An entropy bound for a polygonal well

A particle in the plane has H = −∇² + N (ħ²/2m = 1), where N = max[−3x − y, 3x − 3y, 4x + y, y − 2x]. Enclose its lowest energy E₀.

Bounds are rounded outwards (lower ones down, upper ones up). Percentage gaps come from the rounded numbers as printed.

Cut the polygon N ≤ 1 into triangles from the origin. The polygon's sides are
  −3x − y = 1 from (−2/5, 1/5) to (−1/6, −1/2): area 7/60, |∇N|² = 10
  3x − 3y = 1 from (−1/6, −1/2) to (4/15, −1/15): area 13/180, |∇N|² = 18
  4x + y = 1 from (4/15, −1/15) to (0, 1): area 2/15, |∇N|² = 17
  y − 2x = 1 from (0, 1) to (−2/5, 1/5): area 1/5, |∇N|² = 5
So its area is A = 7/60 + 13/180 + 2/15 + 1/5 = 47/90, and |∇N|² has the mean μ = (7/6 + 13/10 + 34/15 + 1)/(47/90) = 516/47.

The logarithmic Sobolev inequality and Gibbs's principle give βE₀ ≥ 2 + ln(πβ/Z) for every β > 0, where Z = ∫exp(−βN) = 2A/β². The best β makes the right side 3. The logarithmic Sobolev bound is E₀ ≥ 3(π/(2eA))^(1/3) = 3(45π/(47e))^(1/3) > 3.10.

The state exp(−aN²/2) has the energy μa + √(π/(4a)). The best width of the trial state gives E₀ ≤ 3(πμ/16)^(1/3) = 3(129π/188)^(1/3) < 3.88.

So 3.10 ≤ E₀ ≤ 3.88, a gap of 20% of the upper bound. A grid gives about 3.34 (uncertified).